Replacing the long-range repulsion in a 12-dot piece of the triangular lattice by a short-range lower bound

The dots, with one orbital each, lie on a triangular grid:

   1   2   3
 4   5   6   7
   8   9  10
    11  12

The 24 nearest-neighbour bonds are 1–2–3, 4–5–6–7, 8–9–10, 11–12, 1–4, 1–5, 2–5, 2–6, 3–6, 3–7, 4–8, 5–8, 5–9, 6–9, 6–10, 7–10, 8–11, 9–11, 9–12 and 10–12. The Hamiltonian is H = −t Σ hᵢⱼ + U Σ nᵢ↑nᵢ↓ + Σ Vᵢⱼnᵢnⱼ, where hᵢⱼ = Σσ (c†ᵢσ cⱼσ + h.c.) hops along a bond. Here t = 1 and U = 12, so energies are in units of t. The last sum has each pair of dots once. At r spacings apart, Vᵢⱼ is 4/r rounded to 0.01.

E₀ is the lowest energy of this finite extended Hubbard model with four electrons. How much of the repulsion can a short-range model keep, while staying below it as an operator?

Bounds are rounded outwards (lower ones down, upper ones up), and the uniform repulsion W is rounded down. Errors come from the printed numbers.

Up to one-body terms the repulsion is ½Σᵢⱼ Vᵢⱼnᵢnⱼ, with Vᵢᵢ = U. Its rows for inequivalent dots are:
dot 1: 12.00, 4.00, 2.00, 4.00, 4.00, 2.31, 1.51, 2.31, 2.00, 1.51, 1.51, 1.33
dot 2: 4.00, 12.00, 4.00, 2.31, 4.00, 4.00, 2.31, 2.00, 2.31, 2.00, 1.51, 1.51
dot 5: 4.00, 4.00, 2.31, 4.00, 12.00, 4.00, 2.00, 4.00, 4.00, 2.31, 2.31, 2.00

Put xᵢ = nᵢ − ρᵢ, with ρ = (0.41, 79/300, 0.41, 0.41, 0.25, 0.25, 0.41, 79/300, 0.25, 79/300, 0.41, 0.41) rounded from the symmetry-averaged density of H's numerical ground state, so that Σxᵢ = 0; all eigenvalues below are on such neutral vectors. If V − W is positive semidefinite on them, dropping ½x·(V − W)x can only lower the energy. This is Onsager's argument, and it leaves the repulsion W and a one-body potential. The simpler model's ground state, tried in the full H, also gives an upper bound. A uniform on-site W can be as large as V's least eigenvalue, 6.422. With W = 6.42, the dropped term's mean in H's numerical ground state is spread over V's eigenvectors as follows.

eigenvalue v | ⟨x²⟩ along it | ½(v − 6.42)⟨x²⟩
6.422 (2 modes together) | 0.6159 | 0.001
7.008 (2 modes together) | 0.6324 | 0.186
7.137 | 0.2564 | 0.092
7.690 | 0.3757 | 0.239
9.753 | 0.2102 | 0.350
9.784 (2 modes together) | 0.4189 | 0.705
15.767 (2 modes together) | 0.1911 | 0.893

A small semidefinite program then chooses, for each of two ranges, a W that is positive semidefinite on neutral vectors and makes that mean nearly least, and V − W ⪰ 0 is checked exactly after rounding. The table has one entry of each symmetry class where some W isn't 0.

dot or pair | V | W on-site | W up to one bond
1 | 12.00 | 6.99 | 9.43
2 | 12.00 | 5.55 | 8.85
5 | 12.00 | 6.36 | 9.03
1–2 | 4.00 | 0 | 1.46
1–4 | 4.00 | 0 | 1.75
1–5 | 4.00 | 0 | 1.41
2–5 | 4.00 | 0 | 1.32
5–6 | 4.00 | 0 | 1.37

Each interacting model's energy is certified by Cholesky factorization in every spin sector, in about 2.2 s. The best determinant found, which breaks spin symmetry with |n↑ − n↓| up to 0.50, gives 3.363, which is 1.002 above the last row's upper bound. Errors are measured from that bound, as shares of this correlation energy.

W | largest eigenvalue of V − W | dropped term's mean in H's state | Σ⟨nᵢ↑nᵢ↓⟩ in the simpler model | E₀ ≥ | E₀ ≤ | lower bound's error
none (Hartree) | 15.77 | 11.134 | degenerate | −9.933 | – | 1227%
uniform on-site | 9.35 | 2.466 | 0.08 | −0.342 | 2.664 | 270%
on-site | 9.27 | 2.319 | 0.08 | −0.228 | 2.713 | 258%
up to one bond | 3.10 | 0.498 | 0.05 | 1.843 | 2.381 | 52%
all of V | 0.00 | 0.000 | 0.05 | 2.360 | 2.361 | –

Cutting V off in the fluctuations x, while keeping the one-body potential, isn't safe. Taking U alone or U and the bonds' Vᵢⱼ as W leaves least eigenvalues of −5.58 and −5.88 in V − W, and gives energies of about 7.151 and 2.348, the first of which is above E₀.